A one-dimensional cluster A₃B with contact forces

The real line holds three bosons A of mass 1 and one particle B of mass 1. H = Σpᵢ²/2mᵢ + Σgᵢⱼδ(xᵢ − xⱼ) over six pairs (ħ = 1), where g(AA) = −4 and g(AB) = −3. Is A₃B stable, and where is the bottom E of its spectrum?

Decimal bounds, including those on the margin of stability, are rounded outwards (lower ones down, upper ones up). Percentages come from the printed bounds.

A pair of reduced mass μ has the cusp exp(−κ|x|), with κ = −μg: κ(AA) = 4 × 1/2 = 2 and κ(AB) = 3 × 1/2 = 3/2. So A₂ is bound at −½ × 2 × 4 = −4 and AB is bound at −½ × 3/2 × 3 = −9/4.

Hall–Post: the internal kinetic energy is the sum of the pairs' relative ones with weights (mᵢ + mⱼ)/4, and each weight divides that pair's energy. That gives E ≥ −3 × 4/(1/2) − 3 × (9/4)/(1/2) = −75/2 = −37.5000.

Barta: E is at least the least Hψ/ψ of any positive ψ. The product ψ of the six cusps cancels every δ, and decays in each gap at the rate a = Σκ of the pairs spanning it. With vᵢ = −∂ᵢ ln ψ/mᵢ, the two orderings up to reflection have
ordering | a | v | Hψ/ψ = −Σ½mv² | probability
AAAB | 11/2, 7, 9/2 | −11/2, −3/2, 5/2, 9/2 | −121/8 − 9/8 − 25/8 − 81/8 = −59/2 | 11/20
AABA | 11/2, 7, 11/2 | −11/2, −3/2, 3/2, 11/2 | −121/8 − 9/8 − 9/8 − 121/8 = −65/2 | 9/20
The least value, in AABA, proves E ≥ −65/2 = −32.5000. The probabilities go as 1/Πa, and averaging gives E ≤ −617/20 = −30.8500.

The v need not be a gradient. Squaring ∂ᵢ + mᵢvᵢ proves E ≥ −max Σ½mv² whenever the separation speeds of two neighbours, before and after their exchange, add up to at least −2g: 8 for AA and 6 for AB. The optimum rounds to this, with v reversed and negated in mirror images.
ordering | v | Σ½mv²
AAAB | −5.58, −1.58, 2.42, 4.72 | 30.8838
AABA | −5.42, −1.42, 1.58, 5.28 | 30.8838
In AAAB, for instance, AA has 2 × 4 = 8 and AB has 2.3 + 3.7 = 6 with AABA. Hence E ≥ −30.8838.

For an upper bound, let the rate in a gap depend freely on the two groups that it separates: a = 5.5 for A–A₂B, 4.7 for B–A₃ and 7 for A₂–AB.
ordering | probability | v | Σ½mv² | contacts Σga
AAAB | 0.5392 | −5.5, −1.5, 2.3, 4.7 | 29.94 | −22 − 28 − 14.1 = −64.1
AABA | 0.4608 | −5.5, −1.5, 1.5, 5.5 | 32.50 | −22 − 21 − 16.5 = −59.5
The unrounded entries give E ≤ −30.8607, and sums of 3, 8 and 24 such functions, with identical particles told apart and then symmetrized, give −30.8697, −30.8719 and −30.8727 (0.66 s).

Against E ≤ −30.8727, relative gaps are 21% for Hall–Post, 5.3% for Barta and 0.036% for the unrounded v, whose bound is −30.8838 (6 ms). Uncertified, the optimum's multipliers (and the trial state) give probability 0.528 (0.535) to AAAB and 0.472 (0.465) to AABA, while ⟨δ⟩ is 3.09 (3.09) for AA and 2.74 (2.75) for AB.

The same bound on the fragments gives thresholds of −16 for B + A₃, at least −11.2123 for A + A₂B and −25/4 for A₂ + AB. So A₃B is stable, by at least 14.8727 and at most 14.8838, against B + A₃.